Bounds on the strength of the ¹Ag → ¹B₂u line of 4-aminoaniline

4-Aminoaniline, C₆H₈N₂, is the planar ring C(NH₂)–CH–CH–C(NH₂)–CH–CH, numbered 1 to 6 in that order, with N7 on C1 and N8 on C4. The ring atoms lie on a circle in the yz plane, with z pointing from its centre to C1 and numbers increasing from +z towards +y, and outside bonds are radial (120° angles within substituents). Its bonds, and their symmetric copies, are C1–C2 = 1.41, C2–C3 = 1.40, C1–N7 = 1.39, N–H = 1.01 and C–H = 1.09 Å. Ĥ is the Coulomb Hamiltonian of 10 π electrons (48 more are frozen) in 8 orbitals: π₁² π₂² π₃² π₄² π₅² of Hartree–Fock (RHF) in cc-pVDZ, and the 3 virtual π combinations closest to the STO-3G space. Its rounded integrals define a finite-basis problem, not the continuum one. Energies are in mEh, with totals counted from E(RHF) = −340.777 Eh. The Fock levels are π₁ −527 (17% each on C1 and C4), π₂ −478 (32% each on N7 and N8), π₃ −384 (32% each on N7 and N8), π₄ −327, π₅ −236 (17% each on C1 and C4), π₆ 248, π₇ 286 (33% each on C1 and C4) and π₈ 485 (18% each on C1 and C4). Percentages are uncertified weights of orbitals on atoms and, below, of vectors in excitations i → a of the RHF determinant (only the largest are listed). The active orbitals are then relaxed to minimize the mean energy of the two states below (CASSCF), and keep their names.

ψ₀ is the lowest of 320 ¹Ag states and ψ₁ the lowest of 280 ¹B₂u states (in D₂h), ω above it. Bound T = |⟨ψ₁|Σy|ψ₀⟩|, with the sum over electrons, in bohr, and this component's oscillator strength f = ⅔ωT² (ω in Eh), given sharp floors under the next level of each symmetry. The trial pairs φ₀, φ₁ start from the determinant with RHF's occupations and its best combination of single excitations (rank 0/1), and are improved by configuration interaction up to the given excitation ranks. Bounds are rounded outwards. Widths are taken from the printed bounds; other table entries, intermediate steps and diagnostics use unrounded values.

As an exception, the bounds on f come from the printed ones on T and ω. The sines s₀ and s₁ and the margin e are rounded up, and the percentage after “at least” down.

ψ₁ is 63% π₅ → π₆ and 17% π₄ → π₇. The second levels, rounded down and proved by untimed Cholesky factorizations, are β = 218 for ¹Ag (19% π₃ → π₇) and 265 for ¹B₂u (52% π₄ → π₇). Filling the highest eigenvalues of y in these orbitals, 2.39, 2.38, 0, 0 and 0, with 10 electrons gives ‖Σy‖ ≤ 9.6.

A trial state with mean energy E and spread σ is within an angle tan θ ≤ σ/(β − E) of its target; call the resulting sines s₀ and s₁. Let t = |⟨φ₁|Σy|φ₀⟩|, and let Δ_j = √(‖Σy φ_j‖² − t²) be the size of whatever else the operator makes of φ_j. Splitting each ψ along and across its φ, Cauchy–Schwarz puts T within e = s₁Δ₀ + s₀Δ₁ + s₀s₁‖Σy‖ of t cos θ₀ cos θ₁.

At rank 4/5, tan θ₀ ≤ 10.20/(218 + 69.551) and tan θ₁ ≤ 3.257/(265 − 90.600), so s₀ = 0.0355 and s₁ = 0.0187. There t = 0.6954, Δ₀ = 2.09 (60% π₄ → π₇ and 16% π₅ → π₆) and Δ₁ = 2.07 (26% π₅² → π₆² and 24% π₅ → π₈). So e = 0.0187×2.09 + 0.0355×2.07 + 0.0355×0.0187×9.6 ≈ 0.119, and T lies between 0.9992×0.6954 − e and 0.6954 + e, in [0.57, 0.82]. Temple's corrections σ²/(β − E) are 0.362 and 0.0608, which put ω in [160.09, 160.52] about E₁ − E₀ = 160.151.
trial pair | dimensions | ms | t | Δ₀ | Δ₁ | s₀ | s₁ | T | ω | f
rank 0/1 | 1/3 | 0.3 | 1.154 | 2.61 | 2.94 | 0.712 | 0.974 | [0, 13] | [−878, 425] | ≤ 48
rank 2/3 | 42/112 | 1 | 0.7314 | 2.18 | 2.12 | 0.262 | 0.412 | [0, 3.3] | [124, 181] | [0, 1.4]
rank 3/4 | 124/215 | 3 | 0.7133 | 2.15 | 2.07 | 0.236 | 0.117 | [0, 1.8] | [154, 174] | [0, 0.38]
rank 4/5 | 246/270 | 7 | 0.6954 | 2.09 | 2.07 | 0.0355 | 0.0187 | [0.57, 0.82] | [160.09, 160.52] | [0.034, 0.072]
rank 5/6 | 302/280 | 9 | 0.6952 | 2.09 | 2.08 | 0.0335 | <10⁻⁷ | [0.62, 0.77] | [160.15, 160.48] | [0.041, 0.064]

At rank 4/5, 62% of e comes from the lower state's angle alone; the upper state is 174 below its β, and the lower one 288. At rank 5/6, where one trial state is all but exact, T's interval, of first order in the errors, is 22% of its middle wide, while ω's, of second order, is 0.21%. This space has no diffuse or outer correlating orbitals, so the real line can lie far from the model's. The starting pair gives f = 0.180, at least 181% too high.